3 fermions (2 up, 1 down) with Coulomb and harmonic forces in 2D

In the 2D continuum (ħ = 1), 3 fermions (2 up, 1 down) have H = Σ pᵢ²/2 + Σ (−1/rᵢⱼ + rᵢⱼ²/10), with 3 pairs. Bound the lowest energy E at zero total momentum.

Final and intermediate bounds are rounded outwards (lower ones down, upper ones up), with their coefficients rounded in the safe direction. Gaps come from the printed numbers.

1. Hall and Post's identity. At zero total momentum Σ pᵢ² = Σ (pᵢ − pⱼ)²/3, so H is 2/3 of a sum over pairs of h = −∇² − 3/(2r) + 0.15r². Total spin at least 1/2 makes at least 3·3·1/8 + 3/8 = 3/2 of the 3 pairs triplets on average, and those are odd in r. Odd levels lie higher, so that least number is the worst case.

2. A Coulomb envelope. Positive powers of r are convex in 1/r, so they lie above their tangents, and −∇² − g/r ≥ −g²/(2ℓ + 1)² at angular momentum ℓ.
Touching at r = 0.3, h ≥ −∇² + 0.0405 − 1.5081/r ≥ 0.0405 − 1.5081²/1 ≥ −2.2339 for even pairs.
Touching at r = 1.6, h ≥ −∇² + 1.152 − 2.7288/r ≥ 1.152 − 2.7288²/9 ≥ 0.3246 for odd pairs.
So E ≥ (−2.2339) + 0.3246 ≥ −1.910.

3. Local energies. If φu > 0 and Q = r(h − ε)(φu)/φ ≥ 0, then h ≥ ε at that angular momentum, by Barta's inequality. The polynomial u is the series solution of Q = 0, cut off and rounded down.
Even pairs are lowest at ℓ = 0.
ε = −2.8, φ = exp(−1.6r − 0.096r²): Q = −ru″ − (1 − 3.2r − 0.384r²)u′ + (0.1 + 0.624r − 0.6144r² + 0.113136r³)u.
Then u = 1 + 0.1r gives Q ≥ 0.954r − 0.514r² + 0.0516r³ + 0.0113r⁴ ≥ r(r − 2.7)²(0.112 + 0.0113r), term by term.
ε = −2.171, φ = exp(−1.7r − 0.096r²): Q = −ru″ − (1 − 3.4r − 0.384r²)u′ + (0.2 − 0.335r − 0.6528r² + 0.113136r³)u.
Then u = 1 + 0.2r + 0.096r² gives Q ≥ 0.001r + 0.029r² + 0.0241r³ − 0.0401r⁴ + 0.0108r⁵ ≥ r²(r − 2.13)²(0.005908 + 0.0108r), term by term.
Odd pairs are lowest at ℓ = 1.
ε = 0.56, φ = r·exp(−0.52r − 0.15r²): Q = −ru″ − (3 − 1.04r − 0.6r²)u′ + (0.06 + 0.3696r − 0.312r² + 0.06r³)u.
Then u = 1 + 0.02r gives Q ≥ 0.391r − 0.293r² + 0.0537r³ + 0.0012r⁴ ≥ r(r − 2.52)²(0.05974 + 0.0012r), term by term.
ε = 0.628, φ = r·exp(−0.79r − 0.15r²): Q = −ru″ − (3 − 1.58r − 0.6r²)u′ + (0.87 − 0.0521r − 0.474r² + 0.06r³)u.
Then u = 1 + 0.29r + 0.0823r² gives Q ≥ 0.01656r² + 0.01701r³ − 0.02162r⁴ + 0.004938r⁵ ≥ r²(r − 2.46)²(0.002674 + 0.004938r), term by term.
The first polynomials give E ≥ (−2.8) + 0.56 = −2.24, and the last E ≥ (−2.171) + 0.628 = −1.543.

4. A trial state. Fill the unit oscillator's orbitals, labelled by right and left circular quanta: (0,0) (1,0) for spin up; (0,0) for spin down. The pair distribution follows from the form factors ⟨a|e^(ik·r)|b⟩, quoted without e^(−x/2), where x = k²/2. Each mode contributes the Laguerre polynomial Lₙ(y) on the diagonal, and the squared modulus (m!/n!)y^(n−m)[Lₘ^(n−m)(y)]² between m < n quanta, with y = x/2. The squared form factors between different orbitals are x/2 for (0,0)(1,0).
The diagonal form factors sum to 3 − x/2, whose square is 9 − 3x + x²/4.
Exchange removes the sum of all squared moduli, 2 + x²/4 (spin up) and 1 (spin down).
Halving the rest, Σ⟨e^(ik·rᵢⱼ)⟩ = (3 − 3x/2)e^(−x). By Fourier transformation, xʲe^(−x) adds to ⟨rˢ⟩ the Gaussian's value times (−s/2)(1 − s/2)…(j − 1 − s/2).
In Σ⟨1/rᵢⱼ⟩ the powers of x count as 1, 1/2 times √(π/2), which gives (3 − 3/4)·√(π/2) ≥ 2.8199.
In Σ⟨rᵢⱼ²⟩ the powers of x count as 1, −1 times 2, which gives (3 + 3/2)·2 = 9.
No particle can lose a quantum, so the centre of mass is in its ground state, and the relative motion has the oscillator energy 1 + 2 = 3, half of it kinetic.

5. The upper bound. Stretching that state by t gives ⟨H⟩ ≤ 3/(2t²) − 2.8199/t + 0.9t². At t = 0.8, E ≤ −0.605.

Result: −1.543 ≤ E ≤ −0.605. Relative to the trial state's kinetic energy, (3/2)/0.8² ≈ 2.34, the gaps are 55.8% (Coulomb envelope), 69.9% (first polynomial) and 40.1% (last polynomial). The pair's numerical solution, which guided each ε, would give −1.521 (uncertified).

Second case. 3 fermions (2 up, 1 down) have H = Σ pᵢ²/2 + Σ (−1/rᵢⱼ + rᵢⱼ²/2), with 3 pairs.

1. Hall and Post's identity. At zero total momentum Σ pᵢ² = Σ (pᵢ − pⱼ)²/3, so H is 2/3 of a sum over pairs of h = −∇² − 3/(2r) + 3r²/4. Total spin at least 1/2 makes at least 3·3·1/8 + 3/8 = 3/2 of the 3 pairs triplets on average, and those are odd in r.

2. A Coulomb envelope.
Touching at r = 0.3, h ≥ −∇² + 0.2025 − 1.5405/r ≥ 0.2025 − 1.5405²/1 ≥ −2.1707 for even pairs.
Touching at r = 1.2, h ≥ −∇² + 3.24 − 4.092/r ≥ 3.24 − 4.092²/9 ≥ 1.3795 for odd pairs.
So E ≥ (−2.1707) + 1.3795 ≥ −0.792.

3. Local energies.
Even pairs are lowest at ℓ = 0.
ε = −2.2, φ = exp(−1.6r − 0.21r²): Q = −ru″ − (1 − 3.2r − 0.84r²)u′ + (0.1 + 0.48r − 1.344r² + 0.5736r³)u.
Then u = 1 + 0.1r gives Q ≥ 0.81r − 1.22r² + 0.439r³ + 0.0573r⁴ ≥ r(r − 1.14)²(0.5696 + 0.0573r), term by term.
ε = −1.877, φ = exp(−2r − 0.21r²): Q = −ru″ − (1 − 4r − 0.84r²)u′ + (0.5 − 1.283r − 1.68r² + 0.5736r³)u.
Then u = 1 + 0.5r + 0.2417r² gives Q ≥ 0.0002r + 0.15295r² − 0.17045r³ − 0.11926r⁴ + 0.13863r⁵ ≥ r²(r − 0.99)²(0.155 + 0.13863r), term by term.
Odd pairs are lowest at ℓ = 1.
ε = 2.06, φ = r·exp(−0.7r − 0.34r²): Q = −ru″ − (3 − 1.4r − 1.36r²)u′ + (0.6 + 0.17r − 0.952r² + 0.2876r³)u.
Then u = 1 + 0.2r gives Q ≥ 0.57r − 0.646r² + 0.0972r³ + 0.0575r⁴ ≥ r(r − 1.46)²(0.2651 + 0.0575r), term by term.
ε = 2.120, φ = r·exp(−r − 0.34r²): Q = −ru″ − (3 − 2r − 1.36r²)u′ + (1.5 − 0.4r − 1.36r² + 0.2876r³)u.
Then u = 1 + 0.5r + 0.168r² gives Q ≥ 0.006r + 0.044r² − 0.00264r³ − 0.08468r⁴ + 0.04831r⁵ ≥ r²(r − 1.19)²(0.03029 + 0.04831r), term by term.
The first polynomials give E ≥ (−2.2) + 2.06 = −0.14, and the last E ≥ (−1.877) + 2.120 = 0.243.

4. A trial state. As in the last case.

5. The upper bound. Stretching that state by t gives ⟨H⟩ ≤ 3/(2t²) − 2.8199/t + 9t²/2. At t = 0.61, E ≤ 1.083.

Result: 0.243 ≤ E ≤ 1.083. Relative to the trial state's kinetic energy, (3/2)/0.61² ≈ 4.03, the gaps are 46.5% (Coulomb envelope), 30.3% (first polynomial) and 20.8% (last polynomial). The pair's numerical solution would give 0.288 (uncertified).